Which excitation classes a density-matrix bound needs: sulfur tetrafluoride (SF₄) with S–F2 at 2.8 Å, (6e, 6o)

The model geometry is C2v, with these bond lengths in Å: S–F1, S–F3 1.69; S–F2, S–F4 1.62. Angles: F1–S–F2 89°, F2–S–F4 100°. From there S–F2 is set to 2.8 Å, the pieces moving rigidly. H is the Coulomb Hamiltonian of 6 electrons in the 6 natural orbitals of a ¹A′ CASSCF/6-31G solution, with 23 inner orbitals (15 a′, 8 a″) kept full. This finite model is defined by its integrals in double precision, and its lower bounds say nothing about the continuum.

Orbitals (Cs labels; main atomic weights):
1 (a′): σ*(S–F1, S–F3); F1/F3 2p 70%, S 3s 14%
2 (a′): σ(S–F4); F4 2p 69%, S 3p 23%
3 (a′): σ(S–F2); F2 2p 52%, S 3p 40%
4 (a′): σ*(S–F2); F2 2p 47%, S 3p 43%
5 (a′): σ*(S–F4); S 3p 48%, F4 2p 26%, non-valence 11%
6 (a″): σ*(S–F1, S–F3); S 3p 60%, F1/F3 2p 29%

The determinant Φ with occupations |222000⟩ lies at −794.6835 hartree. E is H's lowest singlet eigenvalue, in millihartree (mEh) from there, and −E will be called the correlation energy. If operators are sorted by whether each index is filled or empty in Φ, which classes tighten the lower bound?

Energy bounds are rounded outwards (lower ones down, upper ones up). The gaps and percentages that follow come from the printed numbers.

⟨H⟩ is linear in the one- and two-electron density matrices (the moments), so its minimum under conditions that every state obeys is a lower bound, here certified in interval arithmetic. The minimizing moments are called the optimum. With annihilators a, occupations n = a†a and their total N, ⟨B†B⟩ ≥ 0 for any linear combination B of monomials aa (D), a†a† (Q) or a†a (G). For aaa (T1) or a†aa (T2), the three-electron terms cancel in ⟨B†B + BB†⟩ ≥ 0. The moments are spin-invariant, and obey the sum rules ⟨X(N − 6)⟩ = ⟨XS_z⟩ = 0 for X = 1 or a†a.

Full CI (100 ¹A′ functions) gives a state Ψ with the leading weights |222000⟩ 0.609, |220200⟩ 0.349, |202020⟩ 0.013, |022002⟩ 0.012, |200220⟩ 0.0075, |020202⟩ 0.0065 and occupations 1.961, 1.956, 1.272, 0.728, 0.044, 0.039. Ψ proves E ≤ −245.2772 and is numerically exact, so a lower bound's gap to that is its own slack. DQG gives E ≥ −247.72 in 0.1 s, a gap of 2.4428 mEh, or 1.0% of the correlation energy.

Write o for an annihilator on the filled orbitals 1, 2 and 3, and v for one on the empty 4, 5 and 6. The column Φ has ⟨B†B⟩, or ⟨B†B + BB†⟩, in Φ for a monomial B on distinct spin orbitals. Moments are uncertified. Barring one class of monomials from the B of DQG gives:
class | monomials | Φ | E ≥ without it | factor on the gap
oo (D) | C(6,2) = 15 | 1 | −250.50 | ×2.14
ov (D) | 6×6 = 36 | 0 | −249.75 | ×1.83
vv (D) | C(6,2) = 15 | 0 | −252.69 | ×3.03
o†o† (Q) | C(6,2) = 15 | 0 | −252.31 | ×2.88
o†v† (Q) | 6×6 = 36 | 0 | −250.10 | ×1.97
v†v† (Q) | C(6,2) = 15 | 1 | −251.32 | ×2.47
o†o (G) | 6×6 = 36 | 0 | −254.70 | ×3.86
o†v (G) | 6×6 = 36 | 0 | −280.2 | ×14.3
v†o (G) | 6×6 = 36 | 1 | −276.9 | ×12.9
v†v (G) | 6×6 = 36 | 0 | −254.00 | ×3.57

Without vv, the optimum violates D, for example on orbitals 3 [σ(S–F2)], 4 [σ*(S–F2)] and 5 [σ*(S–F4)]. Take B₁ = a₃↓a₃↑, B₂ = a₄↓a₄↑ and B₃ = a₅↓a₅↑.
rounded mean of | Ψ | optimum
B₁†B₁ = n₃↑n₃↓ | 0.635 | 0.634
B₂†B₂ = n₄↑n₄↓ | 0.364 | 0.363
B₃†B₃ = n₅↑n₅↓ | 0.022 | 0.024
B₁†B₂ = a†₃↑a†₃↓a₄↓a₄↑ | −0.481 | −0.473
B₁†B₃ = a†₃↑a†₃↓a₅↓a₅↑ | 0.000 | −0.024
B₂†B₃ = a†₄↑a†₄↓a₅↓a₅↑ | 0.000 | −0.050
For B = B₁ + B₂ + B₃, the last column gives ⟨B†B⟩ = 0.634 + 0.363 + 0.024 − 2×0.473 − 2×0.024 − 2×0.050 = −0.073, against 0.059 in Ψ.

Without o†o†, the optimum violates Q, for example on orbitals 1 [σ*(S–F1, S–F3)], 3 [σ(S–F2)] and 4 [σ*(S–F2)]. Take B₁ = a†₁↑a†₁↓ and B₂ = a†₃↑a†₄↓.
rounded mean of | Ψ | optimum
B₁†B₁ = (1−n₁↑)(1−n₁↓) = 1 − n₁↑ − n₁↓ + n₁↑n₁↓ | 0.019 | 0.004
B₂†B₂ = (1−n₃↑)(1−n₄↓) = 1 − n₃↑ − n₄↓ + n₃↑n₄↓ | 0.000 | 0.000
B₁†B₂ = a₁↓a₁↑a†₃↑a†₄↓ = a†₃↑a†₄↓a₁↓a₁↑ | 0.000 | 0.043
In the last column B₂ has a mean square of about zero, which by Cauchy–Schwarz leaves no room for such a cross term. For B = B₁ − B₂, ⟨B†B⟩ = 0.004 + 0.000 − 2×0.043 = −0.082, against 0.019 in Ψ.

Without o†v, the optimum violates G, for example on orbitals 2 [σ(S–F4)], 3 [σ(S–F2)], 4 [σ*(S–F2)] and 5 [σ*(S–F4)]. Take B₁ = a†₄↓a₃↓, B₂ = a†₃↑a₄↑ and B₃ = a†₂↑a₅↑.
rounded mean of | Ψ | optimum
B₁†B₁ = n₃↓(1−n₄↓) = n₃↓ − n₃↓n₄↓ | 0.635 | 0.630
B₂†B₂ = (1−n₃↑)n₄↑ = n₄↑ − n₃↑n₄↑ | 0.364 | 0.367
B₃†B₃ = (1−n₂↑)n₅↑ = n₅↑ − n₂↑n₅↑ | 0.021 | 0.041
B₁†B₂ = a†₃↓a₄↓a†₃↑a₄↑ = a†₃↑a†₃↓a₄↓a₄↑ | −0.481 | −0.475
B₁†B₃ = a†₃↓a₄↓a†₂↑a₅↑ = −a†₂↑a†₃↓a₅↑a₄↓ | 0.009 | 0.121
B₂†B₃ = a†₄↑a₃↑a†₂↑a₅↑ = −a†₂↑a†₄↑a₅↑a₃↑ | −0.007 | 0.065
For B = B₁ + B₂ − B₃, the last column gives ⟨B†B⟩ = 0.630 + 0.367 + 0.041 − 2×0.475 − 2×0.121 − 2×0.065 = −0.284, against 0.054 in Ψ.

Now add one three-index class to DQG. An eigenvalue is the least value of a condition's mean square over B with coefficients of norm 1, here at the DQG optimum (– if above −10⁻⁵).
class | monomials | Φ | eigenvalue | E ≥ | gap closed
ooo (T1) | C(6,3) = 20 | 1 | – | −247.72 | 0%
oov (T1) | C(6,2)×6 = 90 | 0 | −0.0077 | −246.559 | 48%
ovv (T1) | 6×C(6,2) = 90 | 0 | −0.0074 | −246.642 | 44%
vvv (T1) | C(6,3) = 20 | 1 | – | −247.72 | 0%
o†oo (T2) | 6×C(6,2) = 90 | 0 | −0.0011 | −247.71 | 0.4%
o†ov (T2) | 6×6×6 = 216 | 0 | −0.0077 | −246.663 | 43%
o†vv (T2) | 6×C(6,2) = 90 | 1 | – | −247.72 | 0%
v†oo (T2) | 6×C(6,2) = 90 | 1 | – | −247.72 | 0%
v†ov (T2) | 6×6×6 = 216 | 0 | −0.0078 | −246.772 | 39%
v†vv (T2) | 6×C(6,2) = 90 | 0 | −0.00063 | −247.71 | 0.4%

Within oov, the DQG optimum violates T1, for example on orbitals 1 [σ*(S–F1, S–F3)], 3 [σ(S–F2)], 4 [σ*(S–F2)] and 5 [σ*(S–F4)]. Take B₁ = a₅↑a₃↓a₃↑ and B₂ = a₄↑a₃↑a₁↓ (braces are anticommutators).
rounded mean of | Ψ | DQG
{B₁†, B₁} = n₃↑n₃↓n₅↑ + (1−n₃↑)(1−n₃↓)(1−n₅↑) = 1 − n₃↑ − n₃↓ − n₅↑ + n₃↑n₃↓ + n₃↑n₅↑ + n₃↓n₅↑ | 0.3698 | 0.3666
{B₂†, B₂} = n₁↓n₃↑n₄↑ + (1−n₁↓)(1−n₃↑)(1−n₄↑) | 0.0004 | −0.0007
{B₁†, B₂} = −[n₃↑ + (1−n₃↑)]a†₃↓a†₅↑a₄↑a₁↓ = −a†₃↓a†₅↑a₄↑a₁↓ | −0.0029 | −0.0322
The last column's −0.0007 for B₂ is already impossible, and the cross term makes it worse. For B = B₁ + 7B₂, ⟨B†B + BB†⟩ = 0.3666 − 49×0.0007 − 14×0.0322 = −0.1185, against 0.3488 in Ψ. Alone, this 2×2 block gives E ≥ −247.49, closing 9.4% of the gap.

Two classes in the same B also bring their cross terms. The best six of the 21 pairs within T1 or T2:
pair | their separate shares | E ≥ | gap closed
o†ov with v†ov | 43% and 39% | −246.112 | 66%
oov with ovv | 48% and 44% | −246.113 | 66%
o†oo with v†ov | 0.4% and 39% | −246.238 | 61%
o†ov with v†vv | 43% and 0.4% | −246.249 | 60%
oov with vvv | 48% and 0% | −246.376 | 55%
ooo with ovv | 0% and 44% | −246.392 | 54%

Across o†ov and v†ov, the DQG optimum violates T2, for example on orbitals 2 [σ(S–F4)], 3 [σ(S–F2)] and 4 [σ*(S–F2)]. Take B₁ = a†₂↓a₄↑a₂↑ and B₂ = a†₄↓a₄↑a₃↑.
rounded mean of | Ψ | DQG
{B₁†, B₁} = n₂↑(1−n₂↓)n₄↑ + (1−n₂↑)n₂↓(1−n₄↑) = n₂↓ − n₂↑n₂↓ + n₂↑n₄↑ − n₂↓n₄↑ | 0.0008 | 0.0007
{B₂†, B₂} = n₃↑n₄↑(1−n₄↓) + (1−n₃↑)(1−n₄↑)n₄↓ | 0.0006 | 0.0001
{B₁†, B₂} = [n₄↑ + (1−n₄↑)]a†₂↑a†₄↓a₃↑a₂↓ = a†₂↑a†₄↓a₃↑a₂↓ | 0.0000 | 0.0014
In the last column the cross term's size exceeds the Cauchy–Schwarz limit √(0.0007×0.0001) = 0.0003. For B = B₁ − B₂, ⟨B†B + BB†⟩ = 0.0007 + 0.0001 − 2×0.0014 = −0.0020, against 0.0014 in Ψ. Alone, this 2×2 block gives E ≥ −247.70, closing 0.8% of the gap.

Across oov and ovv, the DQG optimum violates T1, for example on orbitals 1 [σ*(S–F1, S–F3)], 2 [σ(S–F4)], 3 [σ(S–F2)], 4 [σ*(S–F2)] and 5 [σ*(S–F4)]. Take B₁ = a₅↑a₂↓a₁↑ and B₂ = a₅↑a₄↑a₃↓.
rounded mean of | Ψ | DQG
{B₁†, B₁} = n₁↑n₂↓n₅↑ + (1−n₁↑)(1−n₂↓)(1−n₅↑) = 1 − n₁↑ − n₂↓ − n₅↑ + n₁↑n₂↓ + n₁↑n₅↑ + n₂↓n₅↑ | 0.0007 | 0.0012
{B₂†, B₂} = n₃↓n₄↑n₅↑ + (1−n₃↓)(1−n₄↑)(1−n₅↑) | 0.0001 | −0.0001
{B₁†, B₂} = [n₅↑ + (1−n₅↑)]a†₁↑a†₂↓a₄↑a₃↓ = a†₁↑a†₂↓a₄↑a₃↓ | 0.0000 | 0.0007
The last column's −0.0001 for B₂ is already impossible, and the cross term makes it worse. For B = B₁ − 2B₂, ⟨B†B + BB†⟩ = 0.0012 − 4×0.0001 − 4×0.0007 = −0.0020, against 0.0011 in Ψ. Alone, this 2×2 block gains next to nothing.

From the best pair, classes are added according to the eigenvalue that they expose at the last optimum.
added | eigenvalue | spin-adapted operators | E ≥ | gap over −E | DQG gap closed | seconds
o†ov, v†ov | −0.0086 | 162 | −246.112 | 0.34% | 66% | 0.4
o†oo, o†vv | −0.0067 | 234 | −245.4571 | 0.073% | 93% | 0.8
v†oo | −0.00061 | 270 | −245.3670 | 0.037% | 96% | 0.9
v†vv | −0.00012 | 306 | −245.2971 | 0.0081% | 99.2% | 1.0
ooo, oov, ovv, vvv | not calculated | 396 | −245.2948 | 0.0072% | 99.3% | 1.3

With 41% of the operators, o†ov and v†ov bring 66% of what all of T1 and T2 bring.